From density inequalities to an energy bound: Tm⁹⁺

The thulium ion Tm⁹⁺ has 60 electrons and a fixed nucleus, with H = Σᵢ(−½∇ᵢ² − 69/rᵢ) + W (continuum, nonrelativistic, atomic units), where W sums 1/rᵢⱼ over 1770 pairs. A state with density ρ has kinetic energy T ≥ K∫ρ^(5/3) with K = 2.235 (Lieb–Thirring, with Frank, Hundertmark, Jex and Nam's constant), and ⟨W⟩ ≥ D(ρ) − C∫ρ^(4/3) with C = 1.68 (Lieb–Oxford), where D is the Hartree energy. Use them to bound Tm⁹⁺'s lowest energy E.

Bounds are rounded outwards (lower ones down, upper ones up). Gaps and percentages come from the printed numbers.

The Hartree–Fock determinant [Kr] 4d¹⁰ 4f¹⁰ 5s² 5p² ⁷K gives E ≤ −12917. It has T = 12917 against K∫ρ^(5/3) = 9556, and a repulsion 264 below its Hartree energy against the allowance C∫ρ^(4/3) = 576 (ρ spherically averaged). So Lieb–Thirring gives away 3361, or 26% of T, and Lieb–Oxford 312.

Without W, Lieb–Thirring gives E ≥ −1.471 × 69² × 60^(1/3) ≥ −27418, where the exact shells give −69²(2/2 + 8/8 + 18/18 + 32/32) ≥ −19044. To keep W, use D(ρ) ≥ ∫Vρ − D(σ), which drops D(ρ − σ) ≥ 0. Here σ is a sum of Gaussians of charges q and radii a, with the potential V = Σq erf(r/a)/r. Then E ≥ 60μ − D(σ) + ∫min[Kρ^(5/3) − Cρ^(4/3) − (69/r − V + μ)ρ], minimized over ρ at each point. With (q, a) = (1.3, 0.0094), (7.5, 0.045), (21.6, 0.15), (29.1, 0.43) and μ = −8.4, E ≥ −20025. That is still 981 below the bare shells.

Instead, apply Lieb–Thirring only to a share ε of T, just to tame the concave term, and keep the rest exact. As f(ρ) = εKρ^(5/3) − Cρ^(4/3) ≥ −C²ρ/(4εK), that costs about εT + 60C²/(4εK) = 12917ε + 18.9/ε, which suggests ε ≈ 0.038. The full bound is best at ε = 0.037, which leaves 60 electrons in h = −0.4815∇² − 69/r + V − C²/(0.148K), a shift of about 8.53. Then (q, a) = (1.3, 0.013), (5.6, 0.051), (16.8, 0.15), (27.1, 0.44), (9.2, 0.95) gives D(σ) ≤ 4846.44 (the unrounded sum of self-energies near 51.9, 245, 751, 666, 35.5 and cross terms near 156, 164, 90.3, 14.2, 670, 387, 61.1, 1105, 181, 269) and, per electron, the lower bounds 1s² −2092.06, 2s² −347.22, 2p⁶ −331.35, 3s² −87.71, 3p⁶ −80.68, 3d¹⁰ −67.74, 4s² −27.92, 4p⁶ −25.13, 4d¹⁰ −20.16, 5s² −14.75, 4f¹² −13.91, so E ≥ −8808.20 − 4846.44 ≥ −13655.

A better line under f is a tangent to its convex envelope g, taken at the local value of σ: f(ρ) ≥ g(σ) + g′(σ)(ρ − σ). For ε = 0.054, g = f above ρ = (C/(2εK))³ = 337, where the determinant has about 16 electrons. Now h = −0.473∇² − 69/r + V + g′(σ), with (q, a) = (0.18, 0.0066), (1.2, 0.015), (5.7, 0.053), (16.5, 0.15), (27.1, 0.43), (9.4, 0.91). The tables give its terms at a few radii (adding V's parts as rounded), and then its filled levels beside the unscreened ones.

r | σ | V | g′(σ)
0.01 | 59800 | 17 + 79 + 120 + 124 + 71 + 12 = 423 | 220
0.03 | 7070 | 6 + 40 + 110 + 122 + 71 + 12 = 361 | 31.1
0.1 | 819 | 2 + 12 + 57 + 108 + 70 + 12 = 261 | −3.35
0.3 | 55.7 | 0.6 + 4.0 + 19.0 + 54.7 + 61.1 + 11.2 = 150.6 | −5.85
1 | 0.944 | 0.2 + 1.2 + 5.7 + 16.5 + 27.1 + 8.3 = 59.0 | −5.85
3 | under 0.001 | 0.06 + 0.40 + 1.90 + 5.50 + 9.03 + 3.13 = 20.02 | −5.85

subshell | electrons | −69²/(1.892n²) | determinant's orbital energy | level ≥
1s | 2 | −2516 | −2049 | −2003.15
2s | 2 | −629 | −341 | −336.16
2p | 6 | −629 | −326 | −322.58
3s | 2 | −280 | −82.7 | −83.56
3p | 6 | −280 | −75.5 | −77.29
3d | 10 | −280 | −62.5 | −65.52
4s | 2 | −157 | −21.6 | −24.68
4p | 6 | −157 | −18.6 | −22.08
4d | 10 | −157 | −13.3 | −17.32
5s | 2 | −101 | −6.83 | −11.92
4f | 12 | −157 | −6.66 | −11.09

With D(σ) ≤ 4909.34 (the unrounded sum of self-energies near 1.96, 38.3, 245, 724, 681, 38.7 and cross terms near 14.9, 21.7, 22.3, 12.8, 2.10, 140, 148, 85.3, 14.0, 667, 402, 66.3, 1108, 190, 286) and ∫[σg′(σ) − g(σ)] ≤ 195.49, E ≥ −8412.12 − 4909.34 − 195.49 ≥ −13517. Other shares, with σ refitted, give:

ε | constant shift: E ≥ | tangent: E ≥ | gain
0.01 | −14679 | −14678 | 1
0.03 | −13679 | −13620 | 59
0.1 | −14252 | −13612 | 640
0.2 | −15915 | −13976 | 1939

Evaluating each step in the determinant splits the gap (uncertified):

step | constant, ε = 0.037 | tangent, ε = 0.054
Lieb–Oxford | 312 | 312
Lieb–Thirring on εT | 124 | 181
replacing f by a line | 290 | 99
D(ρ − σ) | 1 | 1
the rest (orbital relaxation, mesh and rounding) | 11 | 7

The pointwise, constant and tangent bounds miss the determinant by 55%, 5.7% and 4.6% of its energy. In the last, Lieb–Oxford causes 52% of the gap. The bound −13517 closes 90% of the bare shells' gap. Onsager's smearing, which needs no share of T, gives the best bound, E ≥ −13172. The pointwise, constant and tangent bounds took 0.4, 1 and 9 seconds, but the constant one started from the σ of Onsager's bound, which took 6.